Counting the vibrational levels of ⁶⁴Zn–⁴⁰Ar

Let ρ = r/(4.2 Å) > 0 be the scaled separation in ⁶⁴Zn–⁴⁰Ar, and u = 1/ρ. Without rotation, in cm⁻¹,

H = −B d²/dρ² + V, B = 0.03886, V = −89.5u⁶ − 208.6u⁸ + 226.8u¹⁰.

B belongs to the reduced mass 24.59 daltons. V was fitted to counterpoise-corrected CCSD(T) energies in a diffuse triple-zeta basis from 3.7 to 9.2 Å (rms error 3% of the depth), so its coefficients are not the true long-range constants. The rounded numbers define H, whose continuum starts at 0.

Bound the number N of negative eigenvalues, and the scattering length of this model. All claims are about this model, not about experiment.

Bounds on the scattering length, and figures marked "at least" or "at most", are rounded outwards (lower ones down, upper ones up).

The substitution ψ(ρ) = ρφ(u) turns ⟨H⟩/B into ∫(φ′² + qφ²)du, where bound states have φ(0) = 0, and

q = V/(Bu⁴) ≈ −2303u² − 5368u⁴ + 5836u⁶.

The long tail is now a finite well, since q ≥ 0 beyond u ≈ 1.11284. Bargmann's bound is the integral of u|q| over that well, about 883.05 + 1699.22 − 1715.94 = 866.33, so N ≤ 866.

The curve Au¹⁰ − Cu⁶ is solvable at zero energy, by u·exp(−√(A/B)u⁴/4) times Laguerre polynomials, and gains a level each time C/√(AB) passes 5, 13, 21, …. It lies under V for A = 110 and C = 182.7, as 93.2 − 208.6u² + 116.8u⁴ ≥ 0. Then C/√(AB) = 88.37, so N ≤ 11.

By Sturm's oscillation theorem, N is the number of nodes of the solution of φ″ = qφ that decays into the repulsive wall; it need not vanish at u = 0. Enclose q between staircases and integrate from a point beyond which q ≥ 0. The higher staircase, started with φ = 0, raises H and can only lose nodes. The lower one, started with φ′ = 0, can only gain them. On 4 steps of 0.28, with the phase 0.28√(−q) of each step in units of π:

u | q at most | phase | nodes so far | q at least | phase | nodes so far
1.12 to 0.84 | 190 | – | 0 | −2300 | 4.27 | 4
0.84 to 0.56 | −1070 | 2.92 | 3 | −2250 | 4.23 | 9
0.56 to 0.28 | −210 | 1.29 | 4 | −1080 | 2.93 | 11
0.28 to 0 | 0 | – | 4 | −220 | 1.32 | 13

These staircases give 4 ≤ N ≤ 13. Once the two counts agree, no level crosses zero between the staircases, and the scattering length −4.2φ′(0)/φ(0) Å lies between theirs. Starting from u = 1.3:

steps | N | scattering length (Å) | time
16 | 9 to 11 | no bound | 20 ms
64 | 9 to 10 | no bound | 100 ms
256 | 10 | [22, 37] | 10 ms
1024 | 10 | [26.6, 29.9] | 50 ms
4096 | 10 | [27.78, 28.58] | 200 ms
16384 | 10 | [28.07, 28.28] | 900 ms

So ⁶⁴Zn–⁴⁰Ar has exactly 10 vibrational levels in this model. Bargmann's integral is 86.6 times that, and the solvable curve has 1 too many. The semiclassical count, the integer part of ∫√(−q)du/π + 3/8 = 10.248, is right. Gribakin and Flambaum's estimate of the length is 13.9074(1 − tan 9.7477816π) = 28.0100 Å, which is too low by at least 0.059 Å. Some other isotopes, with 16384 steps:

pair | B | semiclassical | N | scattering length (Å)
⁶⁴Zn–³⁶Ar | 0.04151 | 9.93 | 9 | [−44.2, −42.2]
⁶⁶Zn–³⁶Ar | 0.04107 | 9.98 | 9 | [−184, −164]
⁶⁴Zn–³⁸Ar | 0.04012 | 10.09 | 10 | [60.2, 61.5]
⁶⁸Zn–³⁸Ar | 0.03925 | 10.20 | 10 | [33.15, 33.45]

Gaps and ratios use the printed bounds unless stated. Intermediate decimals and uncertified values are each rounded from full precision.